Three qubits on a triangle with Heisenberg exchange, and one mode with transverse coupling

With Pauli matrices X, Y, Z and an untruncated oscillator a, in units of a's quantum,
H = 0.5(Z₁ + Z₂) + Z₃ + 0.5(X₁X₂ + Y₁Y₂ + Z₁Z₂ + X₁X₃ + Y₁Y₃ + Z₁Z₃ + X₂X₃ + Y₂Y₃ + Z₂Z₃) + a†a + 0.6(X₁ − X₂ + X₃)(a + a†).
Bound the ground energy E from below, by sums of squares and by constraints on the ground state's moments.

Bounds are rounded outwards (lower ones down, upper ones up). Gaps and percentages come from the printed numbers, unless stated otherwise.

H is real and commutes with Z₁Z₂Z₃(−1)^(a†a). A Ritz state with up to 20 quanta gives E ≤ −4.21332, which is S ≈ 1.71 below the uncoupled level at −2.500. Dropping the square A†A with A = 0.6(X₁ − X₂ + X₃) + a leaves −1.08 + 0.5(Z₁ + Z₂) + Z₃ + 1.22(X₁X₂ + X₂X₃) + 0.5(Y₁Y₂ + Z₁Z₂ + Y₁Y₃ + Z₁Z₃ + Y₂Y₃ + Z₂Z₃) − 0.22X₁X₃, so E ≥ −4.8966, a gap of 0.40 S.

Any other squares A†A may be dropped too, if what remains acts on the qubits alone. Letting A combine a, a† and qubit operators of the same symmetry gives −4.3476, closing 80% of that gap. Further terms in A, the best pair first, with the runners-up in brackets:
X₁X₃a and X₁X₃a†: −4.2534, 94% closed (in their place, the pair with Z₁Z₂Z₃a would reach about −4.2746 and that with Y₁Y₂Z₃a −4.2753).
Y₁Y₂a and Y₁Y₂a†: −4.2441, 95% closed (in their place, the pair with iZ₁Y₂X₃a would reach about −4.2441 and that with Z₁Z₂a −4.2442).
iX₂Y₃a and iX₂Y₃a†: −4.2412, 96% closed (in their place, the pair with X₁X₂Z₃a would reach about −4.2413 and that with iX₁Y₃a −4.2413).

Pruned and rounded, such a certificate is H = R + Σ Qᵢⱼvᵢ†vⱼ, with Q positive semidefinite and given by its lower triangle:
v = (X₁, X₃, X₁Z₃, X₁X₂X₃, X₁Z₂Z₃, Y₁Y₂X₃, a, a†, X₁X₃a, X₁X₃a†),
Q = [0.365; 0.363, 0.365; 0.19, 0.19, 0.101; −0.363, −0.363, −0.19, 0.365; 0.149, 0.149, 0.078, −0.149, 0.063; 0.181, 0.181, 0.095, −0.181, 0.074, 0.093; 0.3, 0.3, 0.157, −0.3, 0.123, 0.15, 0.25; −0.3, −0.3, −0.157, 0.3, −0.123, −0.15, −0.248, 0.25; 0.3, 0.3, 0.157, −0.3, 0.123, 0.15, 0.248, −0.248, 0.25; 0.3, 0.3, 0.157, −0.3, 0.123, 0.15, 0.248, −0.248, 0.248, 0.25].
Expanding reproduces H's terms with oscillators, for example:
X₁a: 0.3 − 0.3 + 0.3 + 0.3 = 0.6
X₂a: −0.3 − 0.3 = −0.6
X₃a: 0.3 + 0.3 + 0.3 − 0.3 = 0.6
a†a: 0.25 + 0.25 + 0.25 + 0.25 = 1
iY₃a: 0.157 − 0.157 = 0
iZ₁Y₂a: −0.15 + 0.15 = 0
X₁Z₃a: 0.157 − 0.157 = 0
iZ₂Y₃a: 0.123 − 0.123 = 0
X₁X₂X₃a: −0.3 + 0.3 = 0
X₁Z₂Z₃a: 0.123 − 0.123 = 0
What remains is R = −1.852 + 0.5Z₁ + 0.344Z₂ + 0.62Z₃ + 1.226(X₁X₂ + X₂X₃) + 0.138(Y₁Y₂ + Z₁Z₂) + 0.27X₁X₃ + 0.5(Y₁Y₃ + Z₁Z₃) + 0.202(Y₂Y₃ + Z₂Z₃) + 0.19Z₁Y₂Y₃, whose lowest eigenvalue gives E ≥ −4.309. This short version closes 86% of the first gap.

Allowing every A that is linear in the oscillator is the same as minimizing ⟨H⟩ over moments of degree 2 with all ⟨A†A⟩ ≥ 0, and gives −4.2409. An eigenstate also has ⟨[H, O]⟩ = 0, which that optimum violates. Of the most violated cases, these four gain most, with shares from unrounded bounds:
[H, X₂Z₃a] = 0.6Z₃ − 0.6iX₂Y₃ − 0.6X₁X₂Z₃ + i(Y₂a − Y₃a) − X₂Z₃a + iY₂Z₃a − i(X₁X₂Y₃a − Y₁X₂X₃a + Y₁Z₂Z₃a − Z₁Y₂Z₃a) − 1.2i(X₂Y₃a² + X₂Y₃a†a) has the mean 0.41. Imposed alone, it closes 39% of what is left.
[H, X₁Z₃a] = −0.6Z₃ − 0.6iX₁Y₃ + 0.6X₁X₂Z₃ + i(Y₁a − Y₃a) − X₁Z₃a + iY₁Z₃a − i(X₁X₂Y₃a − X₁Y₂X₃a − Y₁Z₂Z₃a + Z₁Y₂Z₃a) − 1.2i(X₁Y₃a² + X₁Y₃a†a) has the mean −0.37. Imposed alone, it closes 37% of what is left.
[H, Y₁Y₂X₃a] = −0.6Y₁Y₂ − 0.6i(Y₁Z₂X₃ − Z₁Y₂X₃) + i(Y₁Z₂a + Z₁Y₂a − Y₁Z₃a − Y₂Z₃a) − i(X₁Y₂X₃a + Y₁X₂X₃a) − Y₁Y₂X₃a + 2iY₁Y₂Y₃a − 1.2i(Y₁Z₂X₃a² + Y₁Z₂X₃a†a − Z₁Y₂X₃a² − Z₁Y₂X₃a†a) has the mean −0.41. Imposed alone, it closes 25% of what is left.
[H, Z₁X₂a] = 0.6Z₁ − 0.6iY₁X₂ − 0.6Z₁X₂X₃ − i(Y₁a − Y₂a) − Z₁X₂a + iZ₁Y₂a + i(X₁X₂Y₃a − Y₁X₂X₃a + Z₁Y₂Z₃a − Z₁Z₂Y₃a) − 1.2i(Y₁X₂a² + Y₁X₂a†a) has the mean 0.25. Imposed alone, it closes 24% of what is left.
A ground state has ⟨O†[H, O]⟩ ≥ 0 as well, since O cannot lower its energy. One case limits the fourth moment:
O = a²: ⟨1.2(X₁a†²a − X₂a†²a + X₃a†²a) + 2a†²a²⟩ ≤ 0.

In the table O runs over the products whose commutator fits the degree, and ⟨Oᵢ†[H, Oⱼ]⟩ is a positive matrix. A row keeps the bound from a subset of its constraints if that came out higher.
constraints | moments | lower bound | gap/S | time
degree 2: squares | 103 | −4.2409 | 0.016 | 40 ms
and [H, O] | 103 | −4.2153 | 0.0012 | 40 ms
and O†[H, O] | 103 | −4.21368 | 2.1e-4 | 0.3 s
degree 4: squares alone | 251 | −4.2409 | 0.016 | 0.2 s
and O†[H, O] for O = a² | 251 | −4.2236 | 0.0060 | 0.1 s
and [H, O] | 251 | −4.21408 | 4.4e-4 | 0.2 s
and O†[H, O] | 251 | −4.21368* | 2.1e-4 | 4 s
*Proved, but the solver was too inaccurate to tell whether these constraints give more.
Squares of degree 4 alone gain nothing, as their quartic terms cannot cancel. The solver's residuals are bounded with the ground state's ‖aᵏψ‖ ≤ 1.8ᵏ, which follows from taking those powers for O.

With ⟨H⟩ held below the Ritz bound, the sixth row encloses these moments of the equal mixture of ground states:
moment | first row's optimum (uncertified) | proved
⟨Z₁⟩ | −0.148 | [−0.124, −0.121]
⟨Z₂⟩ | −0.039 | [−0.045, −0.041]
⟨Z₃⟩ | −0.420 | [−0.418, −0.410]
⟨X₁X₂⟩ | −0.968 | [−0.9702, −0.9692]
⟨Y₁Y₂⟩ | −0.257 | [−0.242, −0.233]
⟨Z₁Z₂⟩ | −0.246 | [−0.235, −0.226]
⟨X₁X₃⟩ | 0.855 | [0.847, 0.854]
⟨Y₁Y₃⟩ | 0.038 | [0.023, 0.026]
⟨Z₁Z₃⟩ | 0.066 | [0.071, 0.074]